Bound states of a network with ten attractive vertices and two leads

The wires are BC, CF, DE, EH, IK of length 1; FK, IJ of length 2; AB, BD, DG, GI, IL of length 3. Half-infinite leads start at B and I. A continuous ψ has the energy ∫ψ′² + Σαψ(vertex)², with α = −2 at A, C, D, E, F, G, H, I, J and K; α = 0 at B and L. Count the levels λ = −κ² below the continuum, and bound them.

Bounds on λ and κ are rounded outwards (lower ones down, upper ones up), and for the supersolution κ coth κℓ is rounded down and κ/sinh κℓ up. Percentages and factors come from the printed bounds, and are rounded up.

For given vertex values, named after the vertices, the least energy is approached with ψ linear on the wires and nearly constant on the leads:

−5A²/3 + 5B²/3 − D²/3 − F²/2 − 4G²/3 − H² + I²/6 − 3J²/2 − K²/2 + L²/3 − 2AB/3 − 2BC − 2BD/3 − 2CF − 2DE − 2DG/3 − 2EH − FK − 2GI/3 − IJ − 2IK − 2IL/3
= −(5/3)(A + B/5)² − (H + E)² + (E − D)² − (3/2)(J + I/3)² + (1/3)(L − I)² + (26/15)(B − 15C/26 − 5D/26)² − (15/26)(C + D/3 + 26F/15)² − (4/3)(D − F/4 + G/4)² + (79/60)(F − 5G/79 − 30K/79)² − (595/474)(G + 158I/595 + 3K/119)² + (158/1785)(I − 885K/79)² − (932/79)K².

With seven negative squares, there are exactly seven negative levels.

Cutting every wire at its midpoint lowers all levels, and forcing ψ = 0 at a vertex's neighbours raises the lowest. Either way, each attractive vertex is left at the centre of a star, whose κ solves one equation.

vertex | cut star | pinned star
A | κ[tanh(3κ/2)] = 2, κ ≤ 2.01 | κ[coth(3κ)] = 2, κ ≥ 1.99
C, E | κ[2 tanh(κ/2)] = 2, κ ≤ 1.544 | unbound: Σ1/ℓ = 2 ≥ 2
D | κ[tanh(κ/2) + 2 tanh(3κ/2)] = 2, κ ≤ 0.915 | κ[coth(κ) + 2 coth(3κ)] = 2, κ ≥ 0.392
F, K | κ[tanh(κ/2) + tanh(κ)] = 2, κ ≤ 1.362 | κ[coth(κ) + coth(2κ)] = 2, κ ≥ 0.742
G | κ[2 tanh(3κ/2)] = 2, κ ≤ 1.082 | κ[2 coth(3κ)] = 2, κ ≥ 0.994
H | κ[tanh(κ/2)] = 2, κ ≤ 2.4 | κ[coth(κ)] = 2, κ ≥ 1.91
I | κ[1 + tanh(κ/2) + tanh(κ) + 2 tanh(3κ/2)] = 2, κ ≤ 0.609 | unbound: Σ1/ℓ = 13/6 ≥ 2
J | κ[tanh(κ)] = 2, κ ≤ 2.066 | κ[coth(2κ)] = 2, κ ≥ 1.99

So −5.76 ≤ λ₁ ≤ −3.96.

For given vertex values, the least energy plus κ²∫ψ² is a quadratic form. Its matrix Q has the diagonal α + κ×(leads) + Σκ coth κℓ and the off-diagonals −κ/sinh κℓ. At κ = 2.07, (κ coth κℓ, κ/sinh κℓ) is (2.136, 0.531) for ℓ = 1; (2.071, 0.066) for ℓ = 2; (2.070, 0.009) for ℓ = 3. Rounded down and applied to (1, 1, 1, 1, 5, 1, 1, 20, 1, 1, 1, 1), Q gives

A: 0.070×1 − 0.009×1 = 0.061
B: 8.346×1 − 0.009×(1 + 1) − 0.531×1 = 7.797
C: 2.272×1 − 0.531×(1 + 1) = 1.21
D: 4.276×1 − 0.009×(1 + 1) − 0.531×5 = 1.603
E: 2.272×5 − 0.531×(1 + 20) = 0.209
F: 2.207×1 − 0.531×1 − 0.066×1 = 1.61
G: 2.140×1 − 0.009×(1 + 1) = 2.122
H: 0.136×20 − 0.531×5 = 0.065
I: 8.417×1 − 0.009×(1 + 1) − 0.066×1 − 0.531×1 = 7.802
J: 0.071×1 − 0.066×1 = 0.005
K: 2.207×1 − 0.066×1 − 0.531×1 = 1.61
L: 2.070×1 − 0.009×1 = 2.061

Such a positive vector with no negative row (a supersolution) makes Q positive semidefinite, so λ₁ ≥ −4.2849. In general Q has one negative pivot for each level below −κ². Take the pivots from A to L.

At κ = 2.062 they are 0.062, 8.31, 2.23, 4.25, 2.19, 2.07, 2.12, 0.00017, 8.38, 0.063, 2.16, 2.06, and at 2.061 the negative one is H's −0.00098, so −4.2519 ≤ λ₁ ≤ −4.2477.
At κ = 2 they are 2.5×10⁻⁵, 4.07, 2.07, 4.07, 2.07, 1.93, 2.00, −0.072, 8.08, 0.00068, 2.00, 2.00, and at 1.999 the negative ones are A's −0.00098, H's −0.073 and J's −0.00032, so −4.0000 ≤ λ₂, λ₃ ≤ −3.9960.
At κ = 1.267 they are −0.732, 5.29, 0.857, 2.02, 0.673, 0.067, 0.534, −1.41, 4.57, −0.726, 0.029, 1.26, and at 1.266 the negative ones are A's −0.73, H's −1.4, J's −0.73 and K's −0.0072, so −1.6053 ≤ λ₄ ≤ −1.6027.
At κ = 1.004 they are −0.991, 4.35, 0.465, 1.33, 0.088, −1.20, −0.035, 1.75, 1.95, −0.998, 0.074, 0.982, and at 1.003 the negative ones are A's −0.99, F's −1.2, G's −0.039, J's −1.0 and K's −0.070, so −1.0081 ≤ λ₅ ≤ −1.0060.
At κ = 0.901 they are −1.09, 3.99, 0.321, 1.07, −0.204, −2.17, −0.147, 4.30, 3.00, −1.08, 0.0015, 0.132, and at 0.9 the negative ones are A's −1.1, E's −0.21, F's −2.2, G's −0.15, J's −1.1 and K's −0.00054, so −0.8119 ≤ λ₆ ≤ −0.8100.
At κ = 0.698 they are −1.28, 3.32, 0.058, 0.546, −1.25, −14.5, −0.547, −0.0022, 4.49, −1.24, 0.250, 0.713, and at 0.697 the negative ones are A's −1.3, E's −1.3, F's −15, G's −0.55, H's −0.0073, J's −1.3 and K's −0.11, so −0.4873 ≤ λ₇ ≤ −0.4858.

Against those upper bounds, κ² of the deepest cut stars overstates the binding energies by at most 36%, 6.9%, 1.2%, 49%, a factor of 2.4, a factor of 2.3 and a factor of 3.9, and the supersolution, with κ set just above the numerical ground state's, overstates the first by at most 0.88%.